Closed-walk bounds for the Γ-matrix Kitaev model on the square-kagome lattice with centred triangles, K = (1, 3, 3, 3)

Eight-level systems, each with seven anticommuting Hermitian matrices Γ that square to 1, sit on the infinite square-kagome lattice with centred triangles. Its 2D cell has ten sites (A1, A2, B1 to B4, C1 to C4), and B3(0,−1) is B3 shifted by (0,−1) cells. Each cell's 24 bonds form four symmetry classes:
class 1, K₁ = 1: A1–B1, A1–B2, A1–B3(0,−1), A1–B4(0,−1), A2–B1(1,0), A2–B2, A2–B3, A2–B4(1,0) (making a connected net)
class 2, K₂ = 3: B1–B2, B1–B4, B2–B3, B3–B4 (making squares)
class 3, K₃ = 3: A1–C1, A1–C2(0,−1), A2–C3(1,0), A2–C4 (spokes, making three-site paths)
class 4, K₄ = 3: B1–C1, B1–C3, B2–C1, B2–C4, B3–C2, B3–C4, B4–C2, B4–C3 (spokes, making octagons)
A site uses a different Γ for each of its bonds in H = Σ K ΓᵢΓⱼ. Bound the ground-state energy per site, e, without assuming a flux sector.

Bounds are rounded outwards (lower ones down, upper ones up), and any percentage after “over” down. Gaps come from the printed bounds.

Kitaev's mapping turns H into free Majorana fermions with conserved bond signs uᵢⱼ = −uⱼᵢ = ±1. For the best signs, e = −⟨|ε|⟩/2, averaged over the eigenvalues ε of Mᵢⱼ = iKuᵢⱼ. Row sums show |ε| ≤ 14. The moments μₙ = ⟨εⁿ⟩ count closed walks, and odd loops cancel against their reverses. Let w₁, w₂, w₃ be the mean product of iu around these loops, from −1 (π flux) to 1:
w₁: A1–B1–B2–C1, eight squares a cell
w₂: B1–B2–B3–B4, one square a cell
w₃: A1–B1–C1–B2, four squares a cell
With ΣK² = 22 at A1, 38 at B1 and 27 at C1,
  μ₂ = 152/5
  μ₄ = 8356/5 + (864/5)w₁ + (324/5)w₂ + (144/5)w₃
  μ₆ = 544544/5 + (112752/5)w₁ + (56376/5)w₂ + (18792/5)w₃ + (44064/5)v
where −1 ≤ v ≤ 1 averages the 32 further loops a cell that 6 steps can trace.

Cauchy–Schwarz gives e ≥ −√μ₂/2 ≥ −2.7569. An even polynomial that touches t = |ε| from above at 4 and 8 uses more:
  180224 + 19200t² − 192t⁴ + t⁶ − 110592t = (t − 4)²(t − 8)²(176 + 24t + t²) ≥ 0.
Averaging gives 110592⟨|ε|⟩ ≤ 2759712/5 − (53136/5)w₁ − (5832/5)w₂ − (8856/5)w₃ + (44064/5)v, which is at most 574320, at w₁ = −1, w₂ = −1, w₃ = −1 and v = 1. So e ≥ −11965/4608 > −2.5966.

For a trial sector, take u = 1 along each bond as listed, but −1 on A1–B2, A1–B4(0,−1), A2–B3 and B1–C3, repeated in every cell. Then w₁ = −1, w₂ = −1 and w₃ = −1, and this sector has μ₄ = 7024/5 and μ₆ = 389024/5. Hölder's inequality gives e ≤ −√(μ₂³/μ₄)/2 ≤ −2.2360, and polynomials under |ε| of degree 8 and 60 give −2.4385 and −2.5242. An uncertified band sum is −2.5242.

Any even polynomial above |ε| on [0, 14] bounds e from below once every loop is given its worst flux. A linear program picks one of each degree, and Sturm's theorem checks it. The last two columns describe the uncertified optimum, and like the gap they use the loop relations.
degree | loop types | e ≥ | with loop relations | relative gap to −2.5242 | touches at t | w₁, w₂, w₃
2 | 0 | −2.7569 | −2.7569 | 9.2% | 5.5 | –
4 | 3 | −2.6974 | −2.6974 | 6.9% | 5.2, 14.0 | −1, −1, −1
6 | 10 | −2.5965 | −2.5840 | 2.4% | 3.7, 7.7 | −1, −1, −1
8 | 45 | −2.5940 | −2.5774 | 2.1% | 3.6, 7.6, 14.0 | −1, −1, −1
10 | 138 | −2.5890 | −2.5375 | 0.53% | 2.1, 5.5, 8.3 | −0.99, −0.98, −0.99
The 2290 loop relations at degree 10 are among the linear inequalities that follow when two loops' signs fix that of a third.

The best lower bound is the table's entry for degree 10 with loop relations, from a separate polynomial that isn't printed. So −2.5375 ≤ e ≤ −2.5242. At degree 10 with the loop relations, w₁ ≥ −0.71 would force e ≥ −2.5235, so over 85% of those squares have π flux; and w₂ ≥ −0.43 would force e ≥ −2.5238, so over 71% of those squares have π flux; and w₃ ≥ −0.53 would force e ≥ −2.5239, so over 76% of those squares have π flux.